Handy–Bessis bounds for the well 0.1x⁴ + 2x² + 6x

A particle on the whole line has H = p² + V, with V = 0.1x⁴ + 2x² + 6x and ħ = 2m = 1. Bound the lowest level, E₀.

Bounds, including derived ones, are rounded outwards (lower ones down, upper ones up). Widths come from the printed numbers.

The lowest state has no node, so μₜ = ∫xᵗψ dx are the moments of a positive measure. For a test function h, (H − E)h = R with
  R = −h″ + (0.1x⁴ + 2x² + 6x − E)h.
At E = E₀, ∫Rψ dx = 0. Taking h = xᵗ gives
  0.1μₜ₊₄ + 2μₜ₊₂ + 6μₜ₊₁ − Eμₜ − t(t − 1)μₜ₋₂ = 0
With μ₀ = 1, in terms of E, μ₁, μ₂ and μ₃,
  μ₄ = 10E − 60μ₁ − 20μ₂
  μ₅ = 10Eμ₁ − 60μ₂ − 20μ₃
  μ₆ = 20 − 200E + 1200μ₁ + 400μ₂ + 10Eμ₂ − 60μ₃
  μ₇ = −600E + 3660μ₁ − 200Eμ₁ + 2400μ₂ + 400μ₃ + 10Eμ₃

Their Hankel matrix must be positive. For instance,
  μ₂μ₄ − μ₃² = 10Eμ₂ − 60μ₁μ₂ − 20μ₂² − μ₃² ≥ 0
Where that fails, some h has R > 0, which the integral above forbids at E₀. At E = −3.3,
  h = x⁴ + 5x³ + 4x² − 5x + 7
  h″ = 12x² + 30x + 8
  R = 0.1x⁸ + 0.5x⁷ + 2.4x⁶ + 15.5x⁵ + 42x⁴ + 30.5x³ − 14.8x² − 4.5x + 15.1
R is positive, with minimum 0.59 at x ≈ −1.29. As h > 0 too, the local energy E + R/h exceeds E, and E₀ > −3.3 (Barta).
At E = −1.6,
  h = x⁶ + 8x⁵ + 18x⁴ + 3x³ − 7x² + 32x + 1
  h″ = 30x⁴ + 160x³ + 216x² + 18x − 14
  R = 0.1x¹⁰ + 0.8x⁹ + 3.8x⁸ + 22.3x⁷ + 84.9x⁶ + 130x⁵ + 2.9x⁴ − 133.2x³ − 33.2x² + 39.2x + 15.6
R is positive, with minimum 0.94 at x ≈ −2.05. Here h changes sign at x ≈ −2.66 and −0.0310. Kept only where h < 0, so that hR < 0, the test function is a trial state of energy below E, so E₀ < −1.6.
The table has the best bounds found as more moments are used, each with an exactly checked h. Diagonalization guides the search for E. The interval's width is relative to the first excitation energy, E₁ − E₀ ≈ 3.46.

moments up to | matrix size | E₀ | width | seconds
x⁴ | 3 | ≥ −4.2 | — | 0.02
x⁶ | 4 | ≥ −4.2 | — | 0.02
x⁸ | 5 | ≥ −3.1 | — | 0.02
x¹⁰ | 6 | [−3.1, −1.8] | 0.38 | 0.03
x¹² | 7 | [−2.57, −1.91] | 0.19 | 0.04
x¹⁴ | 8 | [−2.53, −2.31] | 0.064 | 0.05
x¹⁶ | 9 | [−2.434, −2.350] | 0.024 | 0.07
x²⁰ | 11 | [−2.405, −2.3944] | 0.0031 | 0.08
x²⁴ | 13 | [−2.3997, −2.39844] | 3.6×10⁻⁴ | 0.1
x²⁸ | 15 | [−2.39888, −2.398744] | 3.9×10⁻⁵ | 0.2
x³² | 17 | [−2.398785, −2.3987711] | 4.0×10⁻⁶ | 0.3
x⁴⁰ | 21 | [−2.39877618, −2.39877604] | 4.0×10⁻⁸ | 0.5

Any positive factor may multiply both the measure and the test function, which changes the recursion. With moments up to x¹⁴, and factors scaled to the diagonalized state's size:

factor | E₀ | width
exp(−0.06x²) | [−2.47, −2.32] | 0.043
exp(−0.15x²) | [−2.417, −2.34] | 0.022
exp(−0.4x²) | [−2.408, −2.3964] | 0.0034

With the factor exp(−0.4x²),
  R = −h″ + 1.6xh′ + (0.1x⁴ + 1.36x² + 6x + 0.8 − E)h
  0.1μₜ₊₄ + 1.36μₜ₊₂ + 6μₜ₊₁ + [0.8(2t + 1) − E]μₜ − t(t − 1)μₜ₋₂ = 0
At E = −2.43,
  h = x⁸ − 4x⁶ + 40x⁵ − 134x³ + 360x² − 430x + 230
  h′ = 8x⁷ − 24x⁵ + 200x⁴ − 402x² + 720x − 430
  h″ = 56x⁶ − 120x⁴ + 800x³ − 804x + 720
  R = 0.1x¹² + 0.96x¹⁰ + 10x⁹ + 10.59x⁸ + 17x⁷ + 168.68x⁶ + 223.96x⁵ − 171.4x⁴ − 300.82x³ + 47.6x² + 107.1x + 22.9
R is positive, with minimum 0.67 at x ≈ −0.362. Also h > 0, so E₀ > −2.43.
At E = −2.35,
  h = x⁸ + 10x⁷ + 20x⁶ − 40x⁵ + 154x³ − 375x² + 490x − 237
  h′ = 8x⁷ + 70x⁶ + 120x⁵ − 200x⁴ + 462x² − 750x + 490
  h″ = 56x⁶ + 420x⁵ + 600x⁴ − 800x³ + 924x − 750
  R = 0.1x¹² + x¹¹ + 3.36x¹⁰ + 15.6x⁹ + 103.15x⁸ + 224.5x⁷ − 78.5x⁶ − 607.56x⁵ − 209.7x⁴ + 440.7x³ + 236.43x² − 18.5x + 3.45
R is positive, with minimum 1.4 at x ≈ −0.933. Here h changes sign at x ≈ −3.05 and 0.872, so E₀ < −2.35.

moments up to | E₀ with this factor | width | seconds
x⁴ | ≥ −4.7 | — | 0.02
x⁶ | [−2.88, 2.8] | 1.6 | 0.03
x⁸ | [−2.88, −2.19] | 0.20 | 0.03
x¹⁰ | [−2.48, −2.24] | 0.069 | 0.03
x¹² | [−2.419, −2.366] | 0.015 | 0.04
x¹⁴ | [−2.408, −2.3964] | 0.0034 | 0.05
x¹⁶ | [−2.39926, −2.3966] | 7.7×10⁻⁴ | 0.06
x²⁰ | [−2.39886, −2.398730] | 3.8×10⁻⁵ | 0.09
x²⁴ | [−2.3987808, −2.3987750] | 1.7×10⁻⁶ | 0.1
x²⁸ | [−2.39877624, −2.39877596] | 8.1×10⁻⁸ | 0.2

Together, these bounds put E₀ in [−2.39877618, −2.39877604]. E₀ is concave in the coefficient of x⁴ in V, with slope ⟨x⁴⟩. The same method gives E₀ ≥ −2.4493183 at 0.09 and E₀ ≥ −2.3506324 at 0.11. The chords to E₀ ≤ −2.39877604 at 0.1 put ⟨x⁴⟩ in [4.81, 5.06], and diagonalization gives 4.93.

Let E* be the lowest level for V = 0.1x⁴ + 2x² + 3x. With test functions exp(−0.4x²) h,
  R = −h″ + 1.6xh′ + (0.1x⁴ + 1.36x² + 3x + 0.8 − E)h
  0.1μₜ₊₄ + 1.36μₜ₊₂ + 3μₜ₊₁ + [0.8(2t + 1) − E]μₜ − t(t − 1)μₜ₋₂ = 0
  μ₄ = −8 + 10E − 30μ₁ − 13.6μ₂
  μ₅ = −24μ₁ + 10Eμ₁ − 30μ₂ − 13.6μ₃
  μ₆ = 128.8 − 136E + 408μ₁ + 144.96μ₂ + 10Eμ₂ − 30μ₃
At E = 0.426,
  h = x⁶ − 7.5x⁴ + 15x³ + 16.2x² − 88x + 88
  h′ = 6x⁵ − 30x³ + 45x² + 32.4x − 88
  h″ = 30x⁴ − 90x² + 90x + 32.4
  R = 0.1x¹⁰ + 0.61x⁸ + 4.5x⁷ + 1.394x⁶ − 10.9x⁵ − 4.973x⁴ + 6.53x³ + 3.5788x² + 0.288x + 0.512
R is positive, with minimum 0.28 at x ≈ −0.748. Also h > 0, so E* > 0.426.
At E = 0.64,
  h = x⁴ − 3x³ − 1.6x² + 16x − 15
  h′ = 4x³ − 9x² − 3.2x + 16
  h″ = 12x² − 18x − 3.2
  R = 0.1x⁸ − 0.3x⁷ + 1.2x⁶ + 0.52x⁵ − 6.116x⁴ + 2.08x³ + 10.224x² + 1.16x + 0.8
R is positive, with minimum 0.77 at x ≈ −0.0580. Here h changes sign at x ≈ −2.24 and 1.43, so E* < 0.64.
Moments up to x²⁸ put E* in [0.44424419, 0.44424423], and E* − E₀ in [2.84302023, 2.84302041].